Frustrating spins 2 on a square with coupled diagonals

All 4 sites have spin s = 2. H = Σ J Sᵢ·Sⱼ over 6 bonds:
J = 2 on 2–4
J = 1 on 1–4, 3–4
J = x on 1–2, 1–3, 2–3
As x rises from 0, bound the first point x* at which the ground state's total spin changes.

Bounds are rounded outwards (lower ones down, upper ones up), and the intercepts and slopes of the states' lines are rounded up. Percentages come from the printed bounds.

Write H = A + xB. For x ≤ 0, Lieb–Mattis applies to the sublattices {1,2,3} and {4}, of spins 3×2 = 6 and 2, so S = 4. Let E be the lowest energy with S = 4, and F that of the other 8 sectors. Certified diagonalization (<0.1 s) gives, at x = 0:
S | multiplets | energy ≥ | slope ⟨B⟩ ≤
0 | 5 | −12.001 | −5.999
1 | 12 | −13.486 | −3.114
2 | 16 | −15.222 | 0.843
3 | 17 | −17.046 | 5.824
4 | 15 | −18.919 | 11.816
5 | 10 | −12.471 | 11.648
6 | 6 | −4.575 | 11.570
7 | 3 | 4.876 | 11.668
The one sector left out has energy ≥ 15.999.

Split B into solvable pieces, with S(…) summing spins:
  0.5 S(1,2,3)² ≥ 0
Subtract the squares' s(s+1) terms, 1.5×6 = 9. So B ≥ −9. By Weyl, F ≥ −17.046 − 9x while E's state at x = 0 gives E ≤ −18.918 + 11.816x, so x* ≥ 1.872/20.816 ≥ 0.0899.

E and F are concave, so they lie above their chords and below their states' lines ⟨A⟩ + x⟨B⟩. The spin holds while one of E's lines is under F's chords, and has changed once one of F's lines is under E's chords. A coarse scan first finds the spin changed at x = 0.5, so start there.
x = 0.5: E ≥ −13.068 with line −18.823 + 11.513x, and F ≥ −15.079 (S = 1) with line −13.424 − 3.308x.
  −18.918 + 11.816x minus F's chord is −1.872 at 0 and 2.069 at 0.5, so x* ≥ 0.5×1.872/3.941 ≥ 0.237.
  S = 3's line from x = 0, −17.045 + 5.824x, minus E's chord is 1.874 at 0 and −1.065 at 0.5, so x* ≤ 0.5×1.874/2.939 ≤ 0.319.
x = 0.3: E ≥ −15.39 with line −18.896 + 11.691x, and F ≥ −15.315 (S = 3) with line −17.026 + 5.707x.
  [0, 0.3] is safe: at worst, at 0.3, −15.388 < −15.315.
  −18.896 + 11.691x minus F's chord is −0.0737 at 0.3 and 2.0285 at 0.5, so x* ≥ 0.3 + 0.2×0.0737/2.1022 ≥ 0.3070.
  −17.026 + 5.707x minus E's chord is 0.0761 at 0.3 and −1.1045 at 0.5, so x* ≤ 0.3 + 0.2×0.0761/1.1806 ≤ 0.3129.
x = 0.315: E ≥ −15.2145 with line −18.8939 + 11.6809x, and F ≥ −15.2287 (S = 3) with line −17.0233 + 5.6975x.
  −18.8939 + 11.6809x minus F's chord is −0.07463 at 0.3 and 0.0142835 at 0.315, so x* ≥ 0.3 + 0.015×0.07463/0.0889135 ≥ 0.3125.
  −17.0233 + 5.6975x minus E's chord is 0.07595 at 0.3 and −0.0140875 at 0.315, so x* ≤ 0.3 + 0.015×0.07595/0.0900375 ≤ 0.3127.

So 0.3125 ≤ x* ≤ 0.3127. The width is 0.064% of the lower end, and Weyl's bound reached 29% of that end. To first order in x, S = 3 would cross at (−17.046 + 18.919)/(11.816 − 5.824) ≈ 0.313. Classical spins start to cant near 0.333. Further diagonalization finds a ground state with S = 3 at x = 0.314; S = 1 at x = 0.5; S = 0 at x = 1 and 1.5; S = 0 or 1 (tied to rounding) at x = 2; S = 1 at x = 3 and 5; S = 2 at x = 10.